Metropolis dynamics of binary sequences without 1100 or 111

Each site of an infinite chain holds 0 or 1. There may be no string 1100 and no string 111. A configuration's weight has a factor 2 for each 1. Each site flips at the rate min(1, new weight/old weight). Bound the generator's gap Δ in equilibrium.

All bounds are rounded outwards (lower ones down, upper ones up). The percentage width comes from the printed bounds.

Minus the generator is H = Σhᵢ, where hᵢ flips site i (the dot), and is a projector times the sum g of its two rates:
context | 0 → 1 | 1 → 0 | g
000·000 000·001 000·010 000·011 000·101 001·010 001·011 010·000 010·001 010·010 010·011 010·101 100·000 100·001 100·010 100·011 and 3 more | 1 | 1/2 | 3/2
Elsewhere its value is forced.
The moves connect all fillings of 4 or more sites, so only constants are invariant.

On 2 free sites (in parentheses) between fixed ones, the nonzero blocks of H are
000(00,01,10)000 (and 10 more with this spectrum): [[4,−2,−2], [−1,1,0], [−1,0,1]]/2, eigenvalues 0, 1/2, 5/2
000(00,01,10,11)010 (and 5 more with this spectrum): [[4,−2,−2,0], [−1,3,0,−2], [−1,0,3,−2], [0,−1,−1,2]]/2, eigenvalues 0, 3/2 (×2), 3
000(00,10)100 (and 19 more with this spectrum): [[2,−2], [−1,1]]/2, eigenvalues 0, 3/2

On 3 free sites, the slowest blocks of H are
000(000,001,010,100,101)000 (and 5 more with this spectrum): [[6,−2,−2,−2,0], [−1,3,0,0,−2], [−1,0,1,0,0], [−1,0,0,3,−2], [0,−1,0,−1,2]]/2, characteristic polynomial x(2x − 3)(4x³ − 24x² + 37x − 11), eigenvalues 0, 0.389, 3/2, 1.91, 3.70
000(000,001,010,011,100,101)010 (and 8 more with this spectrum): [[6,−2,−2,0,−2,0], [−1,5,0,−2,0,−2], [−1,0,3,−2,0,0], [0,−1,−1,2,0,0], [−1,0,0,0,3,−2], [0,−1,0,0,−1,2]]/2, eigenvalues 0, 1/2, 3/2, 2, 5/2, …
001(000,001,010,101)000 (and 5 more with this spectrum): [[4,−2,−2,0], [−1,3,0,−2], [−1,0,1,0], [0,−1,0,1]]/2, characteristic polynomial x(2x − 3)(4x² − 12x + 3), eigenvalues 0, (3 − √6)/2, 3/2, (3 + √6)/2
001(000,001,010,011,101)010 (and 3 more with this spectrum): [[4,−2,−2,0,0], [−1,5,0,−2,−2], [−1,0,3,−2,0], [0,−1,−1,2,0], [0,−1,0,0,1]]/2, characteristic polynomial x(2x − 3)(4x³ − 24x² + 39x − 13), eigenvalues 0, 0.447, 3/2, 2.11, 3.44

The transfer matrix on 000, 001, 010, 011, 100, 101, 110 is [[1,2,0,0,0,0,0], [0,0,1,2,0,0,0], [0,0,0,0,1,2,0], [0,0,0,0,0,0,1], [1,2,0,0,0,0,0], [0,0,1,2,0,0,0], [0,0,0,0,0,2,0]]. From x³(x⁴ − x³ − 2x² − 4x + 4) = 0 its top eigenvalue is 2.298, with left vector (1, 2, 2.983, 5.966, 1.298, 4.856, 2.596) and right (1, 0.6491, 1, 0.2458, 1, 0.6491, 0.5649). Unrounded, these give P(0000) = 0.0344, P(0001) = 0.0446, P(0010) = 0.0687, P(0011) = 0.0338, P(0100) = 0.1025, P(0101) = 0.1331, P(0110) = 0.1158, P(1000) = 0.0446, P(1001) = 0.0579, P(1010) = 0.1668, P(1011) = 0.0820, P(1101) = 0.1158.

Upper bounds. A test function Σₓe^(ikx)uₓ gives Δ ≤ f/S, its Dirichlet form over its variance, per site. Below, [w] is 1 where the string w occurs and 0 elsewhere. For u = [01] at k = 2π/3, f sums probability × rate × |change|² over one direction of each move that contributes: 00(1→0)0 0.06872 × 1/2 × 1; 00(1→0)1 0.03378 × 1/2 × 3; 010(1→0)0 0.08921 × 1/2 × 1; 010(1→0)1 0.04385 × 1/2 × 3. S is the Fourier sum of the covariances at all distances, and both come from unrounded values. The best few distinct bounds from each length of string, with k the best multiple of π/2 or π/3 for each u:
u | mean | covariance at distance 0, 1, … | k | S | f | Δ ≤
[0] | 0.533 | 0.249, −0.102, 0.0306 | 2π/3 | 0.4083 | 0.1757 | 0.431
[01] | 0.351 | 0.228, −0.123, 0.00960 | 2π/3 | 0.4751 | 0.1954 | 0.412
[11] | 0.116 | 0.102, −0.0134, −0.0134 | 2π/3 | 0.2056 | 0.09672 | 0.471
[010] | 0.236 | 0.180, −0.0555, 0.0337 | π | 0.3522 | 0.1757 | 0.499
[011] | 0.116 | 0.102, −0.0134, −0.0134 | 2π/3 | 0.2056 | 0.09672 | 0.471
[0110] | 0.116 | 0.102, −0.0134, −0.0134, 0.0248 | 2π/3 | 0.2056 | 0.09672 | 0.471
Optimizing u on 4, 5, 6, 7, 9 sites (5, 9, 15, 26, 77 parameters, 0.1 s) gives Δ ≤ 0.216, 0.202, 0.199, 0.198, 0.197 at k = 35π/48.

Lower bounds. Let εₘ be the least nonzero level of m consecutive terms with the worst fixed boundary. Terms more than 3 apart commute, so their products are ≥ 0, and ‖h‖ ≤ 3/2. Squaring the block and adding its translates, as Knabe did, then gives Δ ≥ (mεₘ − 3² × 3/2)/(m − 3), which no length below makes positive. More flexibly, a semidefinite program makes Σᵢⱼhᵢhⱼ/(m − |i − j|) − γΣhᵢ/m + Y⊗1 − 1⊗Y ≥ 0 on the block, where Y acts on the excited states of m − 1 terms, within each class of strings that they connect. Over all translates Y cancels and only distant products are missing, so H² ≥ γH and Δ ≥ γ.
m | largest matrix | εₘ ≥ | that boundary | unknowns in Y | γ | seconds
4 | 11 | 0.1599 | 001…000 | 322 | fails (≈ −0.0082) | 0.2
5 | 19 | 0.1599 | 110…000 | 1074 | 0.129 | 1
6 | 32 | 0.1599 | 011…000 | 3361 | 0.156 | 9.9
7 | 56 | 0.1735 | 001…000 | – | not run | 0.04
8 | 96 | 0.1735 | 110…000 | – | not run | 0.1
9 | 165 | 0.1735 | 011…000 | – | not run | 0.4

What mattered at m = 5. Each version of that inequality is limited by a worst block state (uncertified), whose products at distance 0, 1, … add up to about the best γ, in units of its energy. With Y = 0 it has 12, 10, 9, 48, 21% of its energy on successive terms (averaged over degenerate states), whereas Y forces equal shares.
version | % of its energy in the leading contexts | products by distance | γ
Y = 0 | 100·000: 25, 010·000: 25, 000·000: 14, 001·010: 8, the rest: 28 | 1.500, −1.021, −0.322, −0.531, 0.005 | none
no products beyond distance 3 | 010·101: 18, 100·101: 17, 010·010: 12, 101·010: 9, the rest: 44 | 1.5000, −0.8477, −0.1741, −0.4644 | 0.0137
full | 100·101: 19, 010·101: 18, 010·010: 12, 101·010: 8, the rest: 43 | 1.500, −0.807, −0.223, −0.398, 0.058 | 0.129

So 0.156 ≤ Δ ≤ 0.197, a width of 21% of the upper bound.